Which of these steps are valid? Checking proposed lower bounds for the ⁵S° energy of Rb³¹⁺

In Rb³¹⁺, N = 6 electrons move around a fixed nucleus of charge Z = 37. In atomic units their nonrelativistic Hamiltonian is H = Σ h_i + Σ 1/r_ij, with h = −½∇² − Z/r and the second sum over the 15 pairs. We bound E, the lowest energy with total spin S = 2, orbital angular momentum L = 0 and odd parity, in the continuum and not just in a basis set. H conserves those and the z components of S and L, so we fix them all. States and levels of H always mean those of this sector. Working is shown rounded, but the final bounds have been verified in interval arithmetic from the exact integrals. Bounds on E are rounded outwards, and other bounds may be too. Some working uses unrounded values, so its last digits may not match, and a number printed as zero may only be small.

Shells and pairs
The levels of h are −Z²/2n², which is −684.5 for the K shell (1s) and −171.125 for the L shell (2s and 2p). Call everything orthogonal to them external, or X. There h ≥ −Z²/18 = −76.1. The lowest occupation of the shells is K²L⁴, with a one-electron energy of −(3/2)Z² = −2053.5. Its only ⁵S° term comes from the configuration 1s² 2s 2p³. Call it Φ. Here are the hydrogenic pair states, with the mean number of pairs that Φ has in each.
pair | number | ⟨r₁₂⟩ | ⟨1/r₁₂⟩
1s² ¹S | 1 | 0.05912 | 23.12
1s2s ¹S | 1/2 | 0.1668 | 8.578
1s2s ³S | 3/2 | 0.1692 | 6.953
1s2p ¹P° | 3/2 | 0.1381 | 9.615
1s2p ³P° | 9/2 | 0.1454 | 8.352
2s² ¹S | 0 | 0.2288 | 5.564
2s2p ¹P° | 0 | 0.1818 | 7.082
2s2p ³P° | 3 | 0.2407 | 4.914
2p² ¹S | 0 | 0.1846 | 8.021
2p² ³P | 3 | 0.1951 | 6.070
2p² ¹D | 0 | 0.1909 | 6.851
The pairs 2s² ¹S and 2p² ¹S have the same symmetry. The element between them is 0.05102 for r₁₂.

The upper bound
Summed over the pairs, the repulsion is 23.12 + (1/2)·8.578 + (3/2)·6.953 + (3/2)·9.615 + (9/2)·8.352 + 3·4.914 + 3·6.070 = 122.8, so the hydrogenic state has the energy −1930.7. With Z − q in place of Z in its orbitals, it has −(3/2)(Z² − q²) + 3.319(Z − q). That is least at q = 1.11, and gives E ≤ −1932.5. Hydrogenic orbitals with the separate charges 36.6 for 1s, 35.5 for 2s and 34.4 for 2p, made orthogonal in order of n, give E ≤ −1933.8.

A valid lower bound to start from
Bazley's inequality says that 1/r₁₂ ≥ Π(Π r₁₂ Π)⁻¹Π for any projector Π on pair states. For each pair we may choose Π according to where the other electrons are, since that commutes with everything that acts on the pair. Take Π to project on the KK, KL or LL pair states, whichever makes the number of K electrons 2. The resulting Hamiltonian conserves the occupation of the shells. With two K electrons, each pair within the K and L shells keeps a repulsion of 1/⟨r₁₂⟩. The exception is 2s² ¹S with 2p² ¹S, whose 2 × 2 matrix has to be inverted. That gives them 4.658 and 5.771, with −1.287 between them. All other pairs keep nothing.

Φ keeps a repulsion of 16.91 + (1/2)·5.996 + (3/2)·5.909 + (3/2)·7.243 + (9/2)·6.876 + 3·4.154 + 3·5.126 = 98.4, which gives an energy of −1955.1. Each other occupation that occurs in the sector has a floor under its energy.
occupation | one-electron energy ≥ | lowest term | repulsion kept | floor
K²L³X | −1958.4 | 1s² 2s 2p² ⁴P | 70.1 | −1888.4
K²L²X² | −1863.4 | 1s² 2s 2p ³P° | 46.9 | −1816.5
Of the remaining occupations that symmetry doesn't rule out, K²LX³ has the lowest floor, −1739.5.
So −1955.1 ≤ E ≤ −1933.8. Here, as exercises, are some proposals for other steps that a proof might take. We set them knowing the answers, and any of them may be wrong on purpose. An operator inequality has to hold in every state, so one test function can refute it, but only an argument can confirm it.

Proposal 1
Sharpen Bazley's inequality for the KL and LL pairs of Φ, by letting a pair that leaves its shells attract with strength κ = 17. Those pairs now lose Δ = 18.2 of their repulsion, and the parts of ψ/r₁₂ that leave their shells have a total squared norm of σ² = 297. The Schur complement cuts the loss to 1/(1/Δ + κ/σ²) = 8.90. Since −1888.4 − κ is still high enough, E ≥ −1945.9.
Check: The inequality for each pair is right. But a state pays κ once for every pair whose removal leaves the same shells as removing one of those pairs from K²L⁴. The lowest floor after paying is that of K²L³X, which has five such pairs, and falls to −1888.4 − 5·17 = −1973.4. So the step is unproved, and that floor is all that it gives.

Proposal 2
Suppose that an outer electron feels the screening potential 2.5/(r + 0.041). Make its levels exactly solvable, with 2.5/(r + 0.041) ≥ 1/r − 0.0041/r².
Check: Multiplied by r²(r + 0.041), this says that 1.50r² − 0.0369r + 0.000168 ≥ 0. That needs 0.0369 to be at most 2√(1.50·0.000168) = 0.0318. So the step is false. At r = 0.0123 the two sides are 46.9 and 54.2.

Proposal 3
Use Temple's inequality, E ≥ μ − σ²/(β − μ), where μ and σ² are the mean and variance of H in Φ. For the second level β, take the one-electron energy of K²L³X.
Check: Here μ = −1930.7 and σ² = 1029. With β = −1958.4, the formula gives −1893.7. The inequality needs β to be above μ, and no higher than the true second level. The second condition holds, since the repulsion is positive. But the first fails, and the result is above our upper bound, so the step is false. A better β is available. What we have proved is that H is at least −1888.4 on the sector's states orthogonal to Φ, so by the min-max principle its second level is at least that. With that β, Temple's inequality gives E ≥ −1955.0.

Proposal 4
Remove the angles, with 1/r₁₂ ≥ 1/√(r₁² + r₂²).
Check: The mean of 1/r₁₂ over directions is 1/max(r₁, r₂), which has the sum 130 in Φ. But the inequality has to hold in every direction. With the electrons on opposite sides at the same radius r, it needs 1/2r ≥ 1/(√2 r). So the step is false. The coefficient can be at most 1/√2.

Proposal 5
Use the screened 2p orbitals of charge 34.4, with projector p, in place of the hydrogenic ones. For l = 1, bound the one-electron operator by h ≥ −171.13p − 120(1 − p).
Check: In the screened orbital itself ⟨h⟩ = −170.28, so no harm shows there. But h couples it to other orbitals. Its squared overlap with the true 2p is [4·34.4·37/71.4²]⁵ = 0.99339. In the true orbital the left side is −171.12, and the right side is −171.13·0.99339 − 120·0.00661 = −170.79. So the step is false. To find a valid coefficient, note that h + 120 has one negative level with l = 1, and that the next level of h is −76.06. So the mean of its inverse in the screened orbital is at most G = −0.99339/51.12 + 0.00661/43.94 = −0.01928. Since that is negative, h + 120 ≥ p/G. Any coefficient of p up to −120 + 1/G = −171.87 is therefore valid.

Proposal 6
Turn a pair term into a one-electron term. If there are n L electrons, the number of pairs among them is at least 4n − 10.
Check: There are n(n − 1)/2 pairs. In Φ that is 6, against 6. Completing the square for any real n would need the constant 4.5²/2 = 10.125. But n is a whole number, and 4n − n(n − 1)/2 is then at most 10, which it reaches at n = 4. So the step is valid.

Proposal 7
Replace the repulsion by a simpler function, with 1/r₁₂ ≥ 8.2 − 72r₁₂².
Check: The function 1/r + 72r² is least where r³ = 1/(2·72), or r = 0.191, and there it is 3/2r = 7.86. That has to be at least 8.2, so the step is false. Summed over the pairs of Φ, the right side has the mean 15·8.2 − 72·0.546 = 83.7, against the 98.4 that Bazley's inequality keeps.

Proposal 8
For the pair state ψ = 2s2p ³P°, use 1/r₁₂ ≥ w|ψ⟩⟨ψ| with w = 1/√(⟨r₁²⟩ + ⟨r₂²⟩), from the orbitals' mean square radii.
Check: Here w = 1/√(0.03068 + 0.02191) = 4.36. The sharpest test is the function f = r₁₂ψ, for which the left side is ⟨f|1/r₁₂|f⟩ = ⟨r₁₂⟩ = 0.241 and the right side is w⟨r₁₂⟩² = 0.253. So the step is false. The most that ψ can keep this way is 1/0.2407 = 4.15.